Testing a local energy with a kink for a linear-plus-quartic potential on the line

(a) A particle on the line has H = −d²/dx² + V with V = x⁴ − 4|x| (ħ²/2m = 1). E₀ is its lowest energy. It is claimed that ξ = exp(|x| − x²/4 − 7|x|³/24) has Hξ/ξ ≥ C = −59/64 for x ≠ 0, and hence that E₀ ≥ C. Check the argument and its conclusion.
(b) As in (a), with V = 2x⁴ − 4|x|, ξ = exp(|x| − x²/2 − |x|³/3) and C = 0.
(c) As in (a), with V = 9x⁴ − 4|x|, ξ = exp(|x| − 4x²/3 − |x|³/3) and C = 49/32.

Bounds are rounded outwards (lower ones down, upper ones up). Gaps and percentages come from the rounded numbers as printed.

(a) The ground state has no node, so work among even states. By symmetry all formulas are written for x > 0.

With W = −ξ′/ξ = 7x²/8 + x/2 − 1 and U = V + W′ − W²,
  W′ = 7x/4 + 1/2 and W² = 49x⁴/64 + 7x³/8 − 3x²/2 − x + 1
  U = 15x⁴/64 − 7x³/8 + 3x²/2 − 5x/4 − 1/2
  U + 59/64 = 15x⁴/64 − 7x³/8 + 3x²/2 − 5x/4 + 27/64 = (x − 1)²[(15/64)(x − 13/15)² + 59/240] + x²/32 ≥ 0
so the premise is right. But W jumps from 1 to −1 at the origin, which adds −2δ(x) to U. The argument proves only H + 2δ(x) ≥ −59/64.

The state ψ = e^(−a²x²/2) has ⟨xⁿ⁺²⟩/⟨xⁿ⟩ = (n + 1)/(2a²) and ⟨x⟩ = 1/(√π·a), and kinetic energy a²/2. So ⟨H⟩ = a²/2 + 3/(4a⁴) − 4/(√π·a), which has a minimum near a = 0.979, and a = 1 gives E₀ ≤ 1/2 + 3/4 − 4/√π = 5/4 − 4/√π < −1.006. That is less than C, so the conclusion is false.

A valid lower bound. For real W(x), integrating ‖ψ′ + Wψ‖² by parts gives H = A†A + U, with A = d/dx + W and U = V + W′ − W² (W(0) = 0 leaves no boundary term). As A†A ≥ 0, E₀ ≥ inf U, and a number lies under U if the difference can be written with no negative term. With W = bx² + ax, U = (1 − b²)x⁴ − 2abx³ − a²x² + (2b − 4)x + a, and inf U is largest near a = −0.422 and b = 1.00. For W = x² − x/2,
  W′ = 2x − 1/2 and W² = x⁴ − x³ + x²/4
  U = x³ − x²/4 − 2x − 1/2
  U + 9/5 = x³ − x²/4 − 2x + 13/10 = x(x − 1)² + (7/4)(x − 6/7)² + 1/70 ≥ 0
so E₀ ≥ −9/5 = −1.8.

So −1.800 ≤ E₀ ≤ −1.006, a gap of 46% of the zero-point energy (1.72). Numerically (uncertified) E₀ ≈ −1.2809. On the same scale the lower bound misses it by 30%, and the upper by 16%. C ≈ −0.9219 lies above the numerical E₀ by 21% of that scale.

(b) With W = −ξ′/ξ = x² + x − 1 and U = V + W′ − W²,
  W′ = 2x + 1 and W² = x⁴ + 2x³ − x² − 2x + 1
  U = x⁴ − 2x³ + x²
  U = x²(x − 1)² ≥ 0
so the premise is right. But W jumps from 1 to −1 at the origin, which adds −2δ(x) to U. The argument proves only H + 2δ(x) ≥ 0.

The state ψ = e^(−a²x²/2) has ⟨xⁿ⁺²⟩/⟨xⁿ⟩ = (n + 1)/(2a²) and ⟨x⟩ = 1/(√π·a), and kinetic energy a²/2. So ⟨H⟩ = a²/2 + 3/(2a⁴) − 4/(√π·a), which has a minimum near a = 1.16, and a = 4/3 gives E₀ ≤ 8/9 + 243/512 − 3/√π = 6283/4608 − 3/√π < −0.32. That is less than C, so the conclusion is false.

A valid lower bound. With W = bx² + ax, U = (2 − b²)x⁴ − 2abx³ − a²x² + (2b − 4)x + a, and inf U is largest near a = −0.251 and b = 1.41. For W = 7x²/5 − x/5,
  W′ = 14x/5 − 1/5 and W² = 49x⁴/25 − 14x³/25 + x²/25
  U = x⁴/25 + 14x³/25 − x²/25 − 6x/5 − 1/5
  U + 23/25 = x⁴/25 + 14x³/25 − x²/25 − 6x/5 + 18/25 = (x − 1)²(x²/25 + 16x/25 + 11/50) + (49/50)(x − 5/7)² ≥ 0
so E₀ ≥ −23/25 = −0.92.

So −0.92 ≤ E₀ ≤ −0.32, a gap of 34% of the zero-point energy (1.75). Numerically (uncertified) E₀ ≈ −0.629. On the same scale the lower bound misses it by 17%, and the upper by 18%. C = 0 lies above the numerical E₀ by 36% of that scale.

(c) With W = −ξ′/ξ = x² + 8x/3 − 1 and U = V + W′ − W²,
  W′ = 2x + 8/3 and W² = x⁴ + 16x³/3 + 46x²/9 − 16x/3 + 1
  U = 8x⁴ − 16x³/3 − 46x²/9 + 10x/3 + 5/3
  U − 49/32 = 8x⁴ − 16x³/3 − 46x²/9 + 10x/3 + 13/96 = (x − 3/4)²(8x² + 532x/81 + 13/54) + 8x³/81 ≥ 0
so the premise is right. But W jumps from 1 to −1 at the origin, which adds −2δ(x) to U. The argument proves only H + 2δ(x) ≥ 49/32.

The state ψ = e^(−a²x²/2) has ⟨xⁿ⁺²⟩/⟨xⁿ⟩ = (n + 1)/(2a²) and ⟨x⟩ = 1/(√π·a), and kinetic energy a²/2. So ⟨H⟩ = a²/2 + 27/(4a⁴) − 4/(√π·a), which has a minimum near a = 1.61, and a = 3/2 gives E₀ ≤ 9/8 + 4/3 − 8/(3√π) = 59/24 − 8/(3√π) < 0.954. That is less than C, so the conclusion is false.

A valid lower bound. With W = bx² + ax, U = (9 − b²)x⁴ − 2abx³ − a²x² + (2b − 4)x + a, and inf U is largest near a = 0.681 and b = 2.34. For W = 7x²/3 + 2x/3,
  W′ = 14x/3 + 2/3 and W² = 49x⁴/9 + 28x³/9 + 4x²/9
  U = 32x⁴/9 − 28x³/9 − 4x²/9 + 2x/3 + 2/3
  U − 2/3 = 32x⁴/9 − 28x³/9 − 4x²/9 + 2x/3 = x(x − 2/3)²(32x/9 + 202/135) + (2/15)x(x − 1/9)² ≥ 0
so E₀ ≥ 2/3 > 0.666.

So 0.666 ≤ E₀ ≤ 0.954, a gap of 13% of the zero-point energy (2.22). Numerically (uncertified) E₀ ≈ 0.7781. On the same scale the lower bound misses it by 5.0%, and the upper by 7.9%. C ≈ 1.5313 lies above the numerical E₀ by 34% of that scale.